Frustrating spins 1/2 on an 11-site fragment of the face-centred cubic lattice

All 11 sites have spin s = 1/2. H = Σ J Sᵢ·Sⱼ over 22 bonds:
J = 1 on 1–6, 2–6, 3–6, 3–8, 4–5, 4–9, 5–6, 6–7, 6–9, 6–10, 6–11, 7–8
J = x on 1–3, 1–7, 2–3, 2–5, 3–7, 5–9, 5–11, 7–10, 9–10, 9–11
As x rises from 0, bound the first point x* at which the ground state's total spin changes.

Bounds are rounded outwards (lower ones down, upper ones up), and the intercepts and slopes of the states' lines are rounded up. Percentages come from the printed bounds.

Write H = A + xB. For x ≤ 0, Lieb–Mattis applies to the sublattices {1,2,3,5,7,9,10,11} and {4,6,8}, of spins 8×1/2 = 4 and 3×1/2 = 3/2, so S = 5/2. Let E be the lowest energy with S = 5/2, and F that of the other 5 sectors. Certified diagonalization (<0.1 s) gives, at x = 0:
S | multiplets | energy ≥ | slope ⟨B⟩ ≤
1/2 | 132 | −3.382 | 0.500
3/2 | 165 | −3.827 | 1.298
5/2 | 110 | −4.303 | 2.092
7/2 | 44 | −2.980 | 2.296
9/2 | 10 | −1.542 | 2.499
11/2 | 1 | 2.999 | 2.501

Split B into solvable pieces, with S(…) summing spins:
  0.5 S(1,3,7)² ≥ 0.5×(1/2)×(3/2) = 0.375; likewise S(5,9,11)²
  S₂·S(3,5) ≥ −(1/2)×(1 + 1) = −1; likewise S₁₀·S(7,9)
Subtract the squares' s(s+1) terms, 3×0.75 = 2.25. So B ≥ 2×0.375 − 2×1 − 2.25 = −3.5. By Weyl, F ≥ −3.827 − 3.5x while E's state at x = 0 gives E ≤ −4.302 + 2.092x, so x* ≥ 0.475/5.592 ≥ 0.0849.

E and F are concave, so they lie above their chords and below their states' lines ⟨A⟩ + x⟨B⟩. The spin holds while one of E's lines is under F's chords, and has changed once one of F's lines is under E's chords. A coarse scan first finds the spin changed at x = 0.5, so start there.
x = 0.5: E ≥ −3.399 with line −4.085 + 1.375x, and F ≥ −3.955 (S = 1/2) with line −2.955 − 1.996x.
  −4.302 + 2.092x minus F's chord is −0.475 at 0 and 0.699 at 0.5, so x* ≥ 0.5×0.475/1.174 ≥ 0.20.
  −2.955 − 1.996x minus E's chord is 1.348 at 0 and −0.554 at 0.5, so x* ≤ 0.5×1.348/1.902 ≤ 0.36.
x = 0.3: E ≥ −3.717 with line −4.248 + 1.773x, and F ≥ −3.74 (S = 3/2) with line −3.645 − 0.314x.
  −4.248 + 1.773x minus F's chord is −0.421 at 0 and 0.0239 at 0.3, so x* ≥ 0.3×0.421/0.4449 ≥ 0.2838.
  −3.645 − 0.314x minus E's chord is 0.658 at 0 and −0.0222 at 0.3, so x* ≤ 0.3×0.658/0.6802 ≤ 0.2903.
x = 0.287: E ≥ −3.7399 with line −4.2542 + 1.7922x, and F ≥ −3.7354 (S = 3/2) with line −3.6517 − 0.2913x.
  [0, 0.287] is safe: at worst, at 0.287, −3.739 < −3.736.
  −4.2542 + 1.7922x minus F's chord is −0.0044386 at 0.287 and 0.02346 at 0.3, so x* ≥ 0.287 + 0.013×0.0044386/0.0278986 ≥ 0.2890.
  −3.6517 − 0.2913x minus E's chord is 0.0045969 at 0.287 and −0.02209 at 0.3, so x* ≤ 0.287 + 0.013×0.0045969/0.0266869 ≤ 0.2893.

So 0.2890 ≤ x* ≤ 0.2893. The width is 0.10% of the lower end, and Weyl's bound reached 29% of that end. To first order in x, S = 1/2 would cross at (−3.382 + 4.303)/(2.092 − 0.5) ≈ 0.579. Classical spins start to cant near 0.250. Further diagonalization finds a ground state with S = 3/2 at x = 0.29; S = 1/2 at x = 0.5, 1, 1.5, 2, 3, 5 and 10.